Ground-state bootstrap of an anharmonic well in a magnetic field

A spinless particle of unit mass and charge moves in ℝ³, with ħ = 1, in a uniform field B = 0.5 along z. H = ½(p − A)² + V, with A = ½B(−y, x, 0) and
  V = −(x² + y² + z²) + (x² + y² + z²)² + 3(x²y² + x²z² + y²z²) − 0.5xyz.
Bound the ground energy E₀ on both sides.

Bounds, including those on V and trial energies, are rounded outwards (lower ones down, upper ones up). Widths and growth factors come from the printed numbers, and keep two significant digits.

Expanded,
  H = 0.5p_x² + 0.5p_y² + 0.5p_z² − 0.25xp_y + 0.25yp_x + x⁴ + 5x²y² + 5x²z² + y⁴ + 5y²z² + z⁴ − 0.5xyz − 0.96875x² − 0.96875y² − z².
Means are averaged over the symmetries (x, y) → (−x, −y); (y, z) → (−y, −z) with complex conjugation; (x, y, z) → (y, −x, −z). The equations of motion are
  i[H, x] = p_x + 0.25y
  i[H, y] = p_y − 0.25x
  i[H, z] = p_z
  i[H, p_x] = 0.25p_y − 4x³ − 10xy² − 10xz² + 0.5yz + 1.9375x
  i[H, p_y] = −0.25p_x − 10x²y − 4y³ − 10yz² + 0.5xz + 1.9375y
  i[H, p_z] = −10x²z − 10y²z − 4z³ + 0.5xy + 2z
and stationarity gives
  O = xp_x: (16⟨p_x²⟩ + 4⟨xp_y⟩ + 4⟨yp_x⟩ − 64⟨x⁴⟩ − 160⟨x²y²⟩ − 160⟨x²z²⟩ + 8⟨xyz⟩ + 31⟨x²⟩)/16 = 0
  O = yp_y: (16⟨p_y²⟩ − 4⟨xp_y⟩ − 4⟨yp_x⟩ − 160⟨x²y²⟩ − 64⟨y⁴⟩ − 160⟨y²z²⟩ + 8⟨xyz⟩ + 31⟨y²⟩)/16 = 0
  O = zp_z: ⟨p_z²⟩ − 10⟨x²z²⟩ − 10⟨y²z²⟩ − 4⟨z⁴⟩ + 0.5⟨xyz⟩ + 2⟨z²⟩ = 0
No operator lowers the ground energy, so ⟨O†[H, O]⟩ ≥ 0:
  O = x − iy: −⟨xp_y⟩ + ⟨yp_x⟩ + 0.25⟨x²⟩ + 0.25⟨y²⟩ + 1 ≥ 0
  O = p_x + ip_y: (−4⟨p_x²⟩ − 4⟨p_y²⟩ + 64⟨x³p_y⟩ − 160⟨x²yp_x⟩ + 160⟨xy²p_y⟩ + 160⟨xz²p_y⟩ − 64⟨y³p_x⟩ − 160⟨yz²p_x⟩ + 8⟨xzp_x⟩ − 8⟨yzp_y⟩ − 31⟨xp_y⟩ + 31⟨yp_x⟩ + 176⟨x²⟩ + 176⟨y²⟩ + 160⟨z²⟩ − 31)/16 ≥ 0
  O = p_x − ip_y: (4⟨p_x²⟩ + 4⟨p_y²⟩ − 64⟨x³p_y⟩ + 160⟨x²yp_x⟩ − 160⟨xy²p_y⟩ − 160⟨xz²p_y⟩ + 64⟨y³p_x⟩ + 160⟨yz²p_x⟩ − 8⟨xzp_x⟩ + 8⟨yzp_y⟩ + 31⟨xp_y⟩ − 31⟨yp_x⟩ + 176⟨x²⟩ + 176⟨y²⟩ + 160⟨z²⟩ − 31)/16 ≥ 0
  O = p_x − ix: (−32⟨p_x²⟩ + 8⟨xp_y⟩ − 8⟨yp_x⟩ − 128⟨x⁴⟩ − 320⟨x²y²⟩ − 320⟨x²z²⟩ + 16⟨xyz⟩ + 254⟨x²⟩ + 160⟨y²⟩ + 160⟨z²⟩ − 15)/32 ≥ 0
  O = p_z − iz: −⟨p_z²⟩ − 10⟨x²z²⟩ − 10⟨y²z²⟩ − 4⟨z⁴⟩ + 0.5⟨xyz⟩ + 5⟨x²⟩ + 5⟨y²⟩ + 8⟨z²⟩ − 0.5 ≥ 0
Products of x and p are Weyl-ordered.

The lowest Landau level and V ≥ −0.252, which a sum of squares proves, give E₀ ≥ −0.002. With mixed moments, H equals 1.05 + Σ v†Gv, where the positive pivots of G's Gaussian elimination show that it is a sum of squares:
  v = (z², y², x², 1), G = [1, 0.985, 0.985, −1.02; 0.985, 1, 0.984, −1.024375; 0.985, 0.984, 1, −1.024375; −1.02, −1.024375, −1.024375, 1.126], pivots ≈ 1.0, 0.030, 0.023, 0.068
    v†Gv = x⁴ + 1.968x²y² + 1.97x²z² + y⁴ + 1.97y²z² + z⁴ − 2.04875x² − 2.04875y² − 2.04z² + 1.126
  v = (p_z, ixy, iz), G = [0.5, 0.057, −0.718; 0.057, 3.032, −0.084; −0.718, −0.084, 1.04], pivots ≈ 0.50, 3.0, 0.0090
    v†Gv = 0.5p_z² + 3.032x²y² − 0.168xyz + 1.04z² − 0.718
  v = (p_y, ip_x, yz, ixz, iy, x), G = [0.5, −0.085, 0, 0.056, −0.729, −0.125; −0.085, 0.5, −0.056, 0, 0.125, 0.729; 0, −0.056, 3.03, 0, 0, −0.083; 0.056, 0, 0, 3.03, −0.083, 0; −0.729, 0.125, 0, −0.083, 1.08, 0.184; −0.125, 0.729, −0.083, 0, 0.184, 1.08], pivots ≈ 0.50, 0.49, 3.0, 3.0, 0.017, 0.017
    v†Gv = 0.5p_x² + 0.5p_y² − 0.25xp_y + 0.25yp_x + 3.03x²z² + 3.03y²z² − 0.332xyz + 1.08x² + 1.08y² − 1.458
So E₀ ≥ 1.05.

By themselves, squares O†O with O above weight 2 add nothing, since their leading terms can't cancel. They count in the rows that impose both ⟨O†O⟩ ≥ 0 and ⟨O†[H, O]⟩ ≥ 0. The weights are 1 for x, y and z and 2 for each momentum. The table has the least and greatest ⟨H⟩ that the constraints allow, for all O up to a weight, from exactly checked semidefinite duals. The width between them is relative to E₀ − min V ≈ 2.40.

constraints | free moments | lower | upper | width | seconds
squares only | 12 | 1.14 | none | — | 0.03
both, weight 2 | 13 | 1.14 | 3.42 | 0.95 | 0.07
both, weight 3 | 34 | 2.138 | 2.29 | 0.063 | 0.2
both, weight 4 | 70 | 2.15042 | 2.1533 | 0.0012 | 2
both, weight 5 | 138 | 2.1505414 | 2.1505504 | 3.8×10⁻⁶ | 21

A trial state with 24 oscillator states a mode gives E₀ ≤ 2.1505425. With constraints left out at weight 4, each bound's distance from the opposite end of the best interval, [2.1505414, 2.1505425], grows by the factor in brackets:

restriction | lower | upper
momenta appear in no product | 2.124 (×220) | 3.29 (×410)
no product of two momenta | 2.1495 (×8.5) | 2.1536 (×1.1)
no O above weight 2 mixes variables | 1.57 (×4700) | 3.07 (×330)
⟨O†[H, O]⟩ ≥ 0 only to weight 3, stationarity kept | 2.138 (×100) | 2.29 (×51)
⟨O†O⟩ only to weight 3 | 2.139 (×94) | 2.204 (×19)

With ⟨H⟩ at most the trial state's energy, the constraints bound other means, beside uncertified values.

mean of | certified at weight 4 | an optimum with squares only
L = xp_y − yp_x | [0.00031, 0.00061] | 0 within 10⁻⁴
x² + y² | [0.46486, 0.46536] | 0.68
(x² + y²)² | [0.40347, 0.40442] | 0.70

The trial states (x + iy)ᵐ exp(−(x² + y²)/4v − z²/0.88) have energies
  m = 0: 0.25/v + 3392/6875 + 0.2625v + 11v² ≤ 2.220 at v = 0.22
  m = 1: 0.5/v + 6693/27500 + 0.525v + 33v² ≤ 4.167 at v = 0.19
At B = 0, weight 4 and a trial state put the ground energy in [2.13590, 2.13603], so the diamagnetic shift is in [0.014511, 0.014643]. In other fields, at weight 4:

B | E₀ | ⟨xp_y − yp_x⟩
0.25 | [2.1395, 2.1424] | [−0.0005, 0.0009]
0.75 | [2.1684, 2.1713] | [0.00001, 0.0014]
1 | [2.1935, 2.1963] | [0.0002, 0.0016]